17 strictly correlated electrons in a harmonic dot

In the continuous plane, 17 electrons have the angle-averaged density ρ of oscillator orbitals of unit length. By radial nodes and angular momentum, the occupations are 1 in (0, 0), 2 in (0, 1), 2 in (0, 2), 1 in (1, 0), 2 in (0, 3), 2 in (1, 1), 2 in (0, 4), 2 in (1, 2), 1 in (2, 0) and 2 in (0, 5). Pairs at distance d repel with w = 1/√(d² + 1). V is the least mean repulsion of any plan, a joint distribution of the 17 positions with density ρ.

Bounds on V are rounded outwards (lower ones down, upper ones up), and percentages come from the printed numbers.

A first bound uses only ∫r²ρ = 1·1 + 2·2 + 2·3 + 1·3 + 2·4 + 2·4 + 2·5 + 2·5 + 1·5 + 2·6 = 67. As Σ_{i<j} d² = 17Σ|r_i|² − |Σr_i|², the mean d² of the 136 pairs is at most (1/8)·67 = 8.375, and since w is falling and convex in d², V is at least 136 times w at that d²: V ≥ 44.4.

Upper bounds. The mean number N(r) within r is 1, 2, … at r = 0.610, 0.873, 1.07, 1.24, 1.40, 1.56, 1.70, 1.83, 1.95, 2.07, 2.19, 2.30, 2.42, 2.56, 2.72, 2.95. Cut ρ into 1700 thin annuli of equal weight, deal them into 100 equally likely configurations, optimize each one's angles and rotate it at random. Placing electrons at N(r) = t, 1 + t, 2 + t, … for 0 < t < 1 gives V ≤ 53.9341, the zigzag t, 2 − t, 2 + t, 4 − t, 4 + t, … gives 53.9044, and annealing the deal gives 53.8962 (10 s).

Lower bounds. Suppose w ≥ g = u(r) + u(r′) + Σ_{l≤L} K_l(r, r′) cos lθ at all radii and mutual angles θ, where each kernel K_l is positive semidefinite. Summed over all pairs and self-pairs, its term is a sum of squared multipole moments, which average at least those of ρ (zero for l > 0). So V ≥ 16∫ρu + ½∬ρρK₀ − ½Σ∫ρK_l(r, r). A semidefinite program finds g in 20 radial splines, and interval arithmetic checks it everywhere, lowering it slightly where needed. Gaps to the best plan are relative to its repulsion:
L | unknowns | V ≥ | gap | time | g at r = r′ = 1.9
0 | 210 | 38.3586 | 29% | 5 s | 0.254
1 | 420 | 48.3270 | 10% | 9 s | 0.348 + 0.136 cos θ
2 | 630 | 51.7284 | 4.0% | 9 s | 0.394 + 0.197 cos θ + 0.058 cos 2θ
3 | 840 | 53.0375 | 1.6% | 10 s | 0.419 + 0.233 cos θ + 0.087 cos 2θ + 0.029 cos 3θ
4 | 1050 | 53.5642 | 0.62% | 13 s | 0.432 + 0.252 cos θ + 0.102 cos 2θ + 0.041 cos 3θ + 0.014 cos 4θ
6 | 1470 | 53.8515 | 0.083% | 18 s | 0.443 + 0.268 cos θ + 0.115 cos 2θ + 0.052 cos 3θ + 0.023 cos 4θ + 0.010 cos 5θ + 0.003 cos 6θ
8 | 1890 | 53.8805 | 0.029% | 30 s | 0.447 + 0.274 cos θ + 0.120 cos 2θ + 0.057 cos 3θ + 0.027 cos 4θ + 0.013 cos 5θ + 0.006 cos 6θ + 0.002 cos 7θ + 0.001 cos 8θ
12 | 2730 | 53.8807 | 0.029% | 44 s | 0.447 + 0.274 cos θ + 0.120 cos 2θ + 0.057 cos 3θ + 0.027 cos 4θ + 0.013 cos 5θ + 0.006 cos 6θ + 0.002 cos 7θ + 0.001 cos 8θ
Terms of g under 0.0005 in size are left out.

So 53.8807 ≤ V ≤ 53.8962. What follows is uncertified.

The bound's derivative approximates the Kantorovich potential v = δV/δρ; a trap −v would balance the repulsion. The last three columns are averages over the best plan, for an electron at r and for the count within r:
r | N(r) | ρ | v − v(3.4) | outward force | distance to nearest neighbour | count's variance
0.26 | 0.20 | 0.90 | 3.55 | 0.23 | 1.1 | 0.2
0.47 | 0.61 | 0.83 | 3.49 | 0.39 | 1.1 | 0.2
0.95 | 2.36 | 0.82 | 3.20 | 0.77 | 1.1 | 0.4
1.3 | 4.34 | 0.76 | 2.88 | 1.0 | 1.1 | 0.4
1.5 | 5.63 | 0.71 | 2.66 | 1.2 | 1.1 | 0.3
1.8 | 7.77 | 0.68 | 2.28 | 1.4 | 1.2 | 0.7
2 | 9.39 | 0.68 | 2.00 | 1.5 | 1.2 | 0.2
2.2 | 11.13 | 0.63 | 1.69 | 1.5 | 1.2 | 1.3
2.4 | 12.83 | 0.53 | 1.38 | 1.5 | 1.3 | 0.7
2.7 | 14.90 | 0.33 | 0.928 | 1.5 | 1.4 | 0.4
3.1 | 16.41 | 0.11 | 0.372 | 1.3 | 1.6 | 0.2
3.4 | 16.82 | 0.037 | 0 | 1.2 | 1.8 | 0.1

How closely the rounded series for g follow w at r = r′ = 1.9 (rounded and not yet lowered, they can slightly exceed it):
θ | w | L = 1 | L = 2 | L = 4 | L = 12
15° | 0.896 | 0.479 | 0.635 | 0.800 | 0.872
30° | 0.713 | 0.466 | 0.594 | 0.694 | 0.711
45° | 0.567 | 0.444 | 0.533 | 0.567 | 0.567
60° | 0.466 | 0.416 | 0.464 | 0.459 | 0.467
75° | 0.397 | 0.383 | 0.395 | 0.387 | 0.397
90° | 0.349 | 0.348 | 0.336 | 0.344 | 0.349
105° | 0.315 | 0.313 | 0.293 | 0.314 | 0.315
120° | 0.291 | 0.280 | 0.267 | 0.289 | 0.292
150° | 0.263 | 0.230 | 0.252 | 0.258 | 0.263
180° | 0.254 | 0.212 | 0.255 | 0.255 | 0.255

Each program's dual is a relaxed pair distribution. In any plan 17 + 2⟨Σ_{i<j} cos lθ⟩ is a mean square, but these distributions need to keep it nonnegative only for l ≤ L:
l | L = 1 | L = 2 | L = 4 | L = 12 | plan
1 | 0.3 | 0.1 | 0.3 | 0.1 | 0.1
2 | −249 | 1.5 | 0.8 | 1.2 | 1.3
3 | 65 | −241 | 0.9 | 1.2 | 1.7
4 | 268 | 75 | 6 | 1.6 | 1.4
5 | −59 | 47 | −188 | 11 | 14
6 | −212 | 243 | 93 | 9 | 6